A biaxial molecular magnet of spin 7/2 in a tilted field: bounds from sums of squares

A giant spin has the anisotropy D S_z² + E′(S_x² − S_y²), with D = 1 and E′ = −0.3, so that x is its easy axis and z its hard one. The Zeeman field is (20, 0, 4). On the 8 states of S = 7/2, with [S_x, S_y] = iS_z,
H = −0.3 S_x² + 0.3 S_y² + S_z² − 20 S_x − 4 S_z.
Bound the lowest eigenvalue E.

Bounds are rounded outwards (lower ones down, upper ones up). Gaps and percentages come from the printed numbers, unless stated otherwise.

A coherent state along the unit vector n has ⟨S_x²⟩ = 10.5 n_x² + 1.75, so ⟨H⟩ = −3.15 n_x² + 3.15 n_y² + 10.5 n_z² − 70 n_x − 14 n_z + 1.75. At n = (√0.979551, 0, 0.143), E ≤ −72.4034. At the unrounded minimum the curvatures of ⟨H⟩/S are 23.807 and 27.848, so harmonic fluctuations would lower its −72.40346 by (√27.848 − √23.807)²/4, to −72.44304 (uncertified). With m the projection on the unrounded best n, the states m = 5/2 and 3/2 lie 25.8 and 49.8 above m = 7/2, and |⟨7/2|H|3/2⟩| ≈ 1.54. Mixing m ≥ 3/2 gives E ≤ −72.45121 and m ≥ −1/2 gives E ≤ −72.45130.

Berezin–Lieb. H is an integral over coherent-state projectors, which resolve the identity, of a function found by S_x → 4.5 n_x and S_x² → 4.5·5 n_x² − 2.25. So E is at least that function's minimum on the sphere. The function is −6.75 n_x² + 6.75 n_y² + 22.5 n_z² − 90 n_x − 18 n_z − 2.25. Adding 51.975 (n² − 1) and completing squares, E ≥ −2.25 − 51.975 − 45²/45.225 − 9²/74.475 ≥ −100.0888.

Real squares. Adding 2.84 times the Casimir S_x² + S_y² + S_z² = 15.75 gives H + 44.73 = 2.54 S_x² + 3.14 S_y² + 3.84 S_z² − 20 S_x − 4 S_z. Completing each square, E ≥ −44.73 − 10²/2.54 − 2²/3.84 ≥ −85.1418. Equality would need the sharp values S_x ≈ 3.94, S_y = 0 and S_z ≈ 0.521, against ΔS_y ΔS_z ≥ |⟨S_x⟩|/2 ≈ 1.97.

Complex squares are positive too, and bring in the commutators:
A = 2.4091 S_x + 0.3 iS_y − 8.34, A†A = 5.80376281 S_x² + 0.09 S_y² − 40.183788 S_x − 0.72273 S_z + 69.5556,
B = 3.7091 S_z − 3.32 iS_y − 1.85, B†B = 11.0224 S_y² + 13.75742281 S_z² − 12.314212 S_x − 13.72367 S_z + 3.4225.
With 2.7091 times the Casimir,
H + 42.668325 = 2.4091 S_x² + 3.0091 S_y² + 3.7091 S_z² − 20 S_x − 4 S_z = A†A/2.4091 + B†B/3.7091 + r S_y² − 8.34²/2.4091 − 1.85²/3.7091,
where r = 3.0091 − 0.3²/2.4091 − 3.32²/3.7091 ≈ 2.3×10⁻⁵ > 0. So E ≥ −42.668325 − 8.34²/2.4091 − 1.85²/3.7091 ≥ −72.4631.

Diagonalization gives E ≤ −72.451307, which is about 0.0478 below the best coherent state's −72.40346. Gaps are shares of that 0.0478. The ground state's unrounded moments give ⟨A†A/2.4091⟩ ≈ 0.0094, ⟨B†B/3.7091⟩ ≈ 0.0023 and ⟨r S_y²⟩ ≈ 4.4×10⁻⁵. The harmonic estimate is too high by 17%. The best sums of squares of polynomials of degree d in the spin give these bounds, beside the (uncertified) moments of their dual solutions. Each row has its own certificate, which isn't printed, so d = 1 can beat the rounded squares above.
d | operators | E ≥ | gap | ⟨S_x²⟩ | ⟨S_y²⟩ | ⟨S_z²⟩ | ⟨S_x⟩ | ⟨S_z⟩ | time
1 | 4 | −72.462954 | 24% | 12.02 | 1.93 | 1.80 | 3.46 | 0.50 | 20 ms
2 | 9 | −72.451308 | 0.0021% | 12.03 | 1.90 | 1.83 | 3.46 | 0.50 | 50 ms
exact | – | −72.451308 | – | 12.03 | 1.90 | 1.83 | 3.46 | 0.50 | –

For other spins, with the linear terms multiplied by S/3.5, the energy, that scale and each method's gap are below. The row S = 7/2 uses the figures above, and the others unrounded ones.
S | E ≤ | scale | Berezin–Lieb | real squares | d = 1 | d = 2
7/2 | −72.4513 | 0.0478 | 57819% | 26549% | 24% | 0.0021%
7 | −294.1734 | 0.100 | 54140% | 25880% | 11% | ≤0.01%
14 | −1185.4221 | 0.205 | 52510% | 25637% | 5.6% | ≤0.01%